Electrons at fillings 1/7, 3/10 and 3/7 of bilayer graphene's N = 2 Landau level, with softened Coulomb repulsion

Spin-polarized electrons on the infinite plane are confined to bilayer graphene's N = 2 Landau level, with ν particles per flux quantum. Lengths are in magnetic lengths ℓ, and energies in e²/ℓ. The Coulomb law is softened over a length 0.5. The pair potential is v(r) = 1/√(r² + 0.25), with transform v̂(k) = 2π exp(−0.5k)/k. The level's form factor is F = 1 − (1/2)x + (1/16)x², with x = k². We bound ε, the least interaction energy per particle less the uniform mean field, in this projected model.

Bounds are rounded outwards: lower ones and their terms down, and upper ones (the trial states' energies) up. Gaps and percentages come from the printed numbers.

The guiding centres Rⱼ have a structure factor s = ⟨|Σⱼ exp(ik·Rⱼ)|²⟩/N ≥ 0, averaged over angles and without the mean density's peak. Write x = k² and [f] = ∫s f exp(−x/2) dx. A particle has on average aₘ = 2ν − 2(−1)ᵐ + [Lₘ] ≥ 0 partners of relative angular momentum m, with Laguerre's Lₘ(x). The statistics make aₘ = 0 for even m. With U = (1 − (1/2)x + (1/16)x²)² v̂/(4π), ε = ε₀ + [U]/2, where ε₀ = −½∫U exp(−x/2) dx = −0.28765, rounded down. Since s ≥ 0, any W ≤ U has [W] ≤ [U]. A certificate is a W whose moment the constraints bound from below. Interval arithmetic proves each inequality for all x > 0.

Those are the pair constraints. For three-fermion operators O, ⟨O†O + OO†⟩ ≥ 0 gives matrix conditions on the same unknowns. T2 is for a pair with odd m and a hole with angular momentum j about it, up to some m + j. Its diagonal is aₘ/4 + [ψ] ≥ 1, where ψ = 2(i!/(i + l)!) xˡ Lᵢ⁽ˡ⁾(x)² exp(−x/2), i = min(m, j) and l = |m − j|. T1 is for three particles, up to some total angular momentum, and starts with 3a₁ + a₃ ≥ 16 − 16/(3ν).

ν = 1/7.
W = 0.178L₀ + 0.1141L₁ + 0.0709L₂ + 0.0391L₃ + 0.0235L₄ + 0.0118L₅ + 0.0048L₆ + 0.0016L₇ = 0.4438 − 0.5662x + 0.5528x²/2 − 0.4031x³/6 + 0.2105x⁴/24 − 0.0742x⁵/120 + 0.016x⁶/720 − 0.0016x⁷/5040 ≤ U

x | 0.5 | 1.1 | 2 | 4.2 | 7 | 9.8 | 15
U | 0.2911 | 0.0780 | 0.0109 | 5×10⁻⁷ | 0.0159 | 0.1476 | 1.065
W | 0.2219 | 0.0779 | 0.0015 | −0.0003 | −0.0005 | 0.1445 | 0.7575

So [W] = 0.2212 − 0.8876ν + 0.1141a₁ + 0.0391a₃ + 0.0118a₅ + 0.0016a₇, and ε ≥ −0.28765 + 0.04720 = −0.24045.

ν = 3/10.
W = 0.037L₀ + 0.0191L₁ + 0.0087L₂ + 0.0011L₄ + 0.0002L₅ = 0.0661 − 0.0419x + 0.0173x²/2 − 0.0064x³/6 + 0.0021x⁴/24 − 0.0002x⁵/120 ≤ U

x | 0.5 | 1 | 2.3 | 4 | 8.2 | 15 | 24
U | 0.2911 | 0.0960 | 0.0050 | 0 | 0.0507 | 1.065 | 5.507
W | 0.0472 | 0.0319 | 0.0049 | −0.0107 | 0.0498 | 0.9479 | 5.057

So [W] = 0.055 − 0.1322ν + 0.0191a₁ + 0.0002a₅, and ε ≥ −0.28765 + 0.00767 = −0.27998.

ν = 3/7.
W = 0.01819L₀ + 0.00869L₁ + 0.00534L₂ + 0.00147L₄ + 0.00028L₅ = 0.03397 − 0.02665x + 0.01696x²/2 − 0.00868x³/6 + 0.00287x⁴/24 − 0.00028x⁵/120 ≤ U

x | 0.5 | 1 | 2 | 2.9 | 4 | 6.1 | 10 | 15
U | 0.2911 | 0.0960 | 0.0109 | 0.0007 | 0 | 0.0045 | 0.1647 | 1.065
W | 0.0226 | 0.0145 | 0.0049 | 0.0007 | −0.0013 | 0.0044 | 0.1313 | 0.9418

So [W] = 0.03206 − 0.06794ν + 0.00869a₁ + 0.00028a₅, and ε ≥ −0.28765 + 0.00147 = −0.28618.

Upper bounds come from Hartree–Fock states. Uniform occupation gives νε₀, and each density wave adds its direct energy less its exchange. One crystal with nearly the same aₘ as another is left out.

State | ν = 1/7 | ν = 3/10 | ν = 3/7
uniform occupation | −0.0410 | −0.0862 | −0.1232
stripes | −0.1917 (period 6.1) | −0.2318 (period 5) | −0.2467 (period 4.7)
triangular Wigner crystal | −0.2276 | −0.2543 | −0.2573
triangular crystal of 2-particle bubbles | −0.1485 | −0.2329 | −0.2534
triangular crystal of 3-particle bubbles | – | −0.1964 | −0.2396
triangular crystal of 4-particle bubbles | – | −0.1562 | −0.2205

Optimized lower bounds follow, first from the pair constraints up to a given m, and last with one group of them left out.

Constraints | ν = 1/7 | ν = 3/10 | ν = 3/7 | Time
s ≥ 0 alone | −0.2877 | −0.2877 | −0.2877 | –
m ≤ 1 | −0.2838 | −0.2871 | −0.2877 | 0.03 s
m ≤ 3 | −0.2625 | −0.2807 | −0.2868 | 0.06 s
m ≤ 5 | −0.2466 | −0.2798 | −0.2862 | 0.04 s
m ≤ 7 | −0.2402 | −0.2792 | −0.2860 | 0.05 s
m ≤ 11 | −0.2378 | −0.2789 | −0.2860 | 0.07 s
m ≤ 15 | −0.2378 | −0.2787 | −0.2860 | 0.09 s
m ≤ 19 | −0.2377 | −0.2787 | −0.2860 | 0.1 s
pairs and T1 to 15 | −0.2377 | −0.2787 | −0.2851 | 0.2 s
pairs and T2 to 4 | −0.2377 | −0.2785 | −0.2860 | 0.1 s
pairs and T2 to 10 | −0.2377 | −0.2764 | −0.2811 | 0.4 s
pairs and T1 to 15 and T2 to 16 | −0.2375 | −0.2732 | −0.2793 | 1.3 s
m ≤ 19 without the statistics' zeros | −0.2378 | −0.2792 | −0.2861 | –
m ≤ 19 without aₘ ≥ 0 | −0.2872 | −0.2873 | −0.2874 | –

With gaps relative to the best trial state's gain over uniform occupation:
At ν = 1/7, −0.2375 ≤ ε ≤ −0.2276 (5.3%); T1 and T2 close 2.0% of the gap that pairs leave.
At ν = 3/10, −0.2732 ≤ ε ≤ −0.2543 (11%); T1 and T2 close 23% of the gap that pairs leave.
At ν = 3/7, −0.2793 ≤ ε ≤ −0.2573 (16%); T1 and T2 close 23% of the gap that pairs leave.

The first amplitudes at the relaxations' optima are uncertified, and 0 means under 0.0005.

m | 1 | 3 | 5 | 7
pseudopotential Vₘ | 0.413 | 0.292 | 0.230 | 0.193
ν = 1/7: aₘ with pair constraints | 0 | 0 | 0 | 0
with T1 and T2 | 0 | 0 | 0 | 0
in the best trial state | 0 | 0.01 | 0.10 | 0.39
ν = 3/10: aₘ with pair constraints | 0 | 0 | 3.73 | 2.56
with T1 and T2 | 0 | 1.04 | 1.86 | 0.82
in the best trial state | 0.17 | 1.05 | 1.92 | 1.68
ν = 3/7: aₘ with pair constraints | 0 | 3.42 | 1.14 | 3.35
with T1 and T2 | 0.32 | 2.78 | 1.91 | 1.11
in the best trial state | 0.74 | 2.21 | 2.08 | 1.27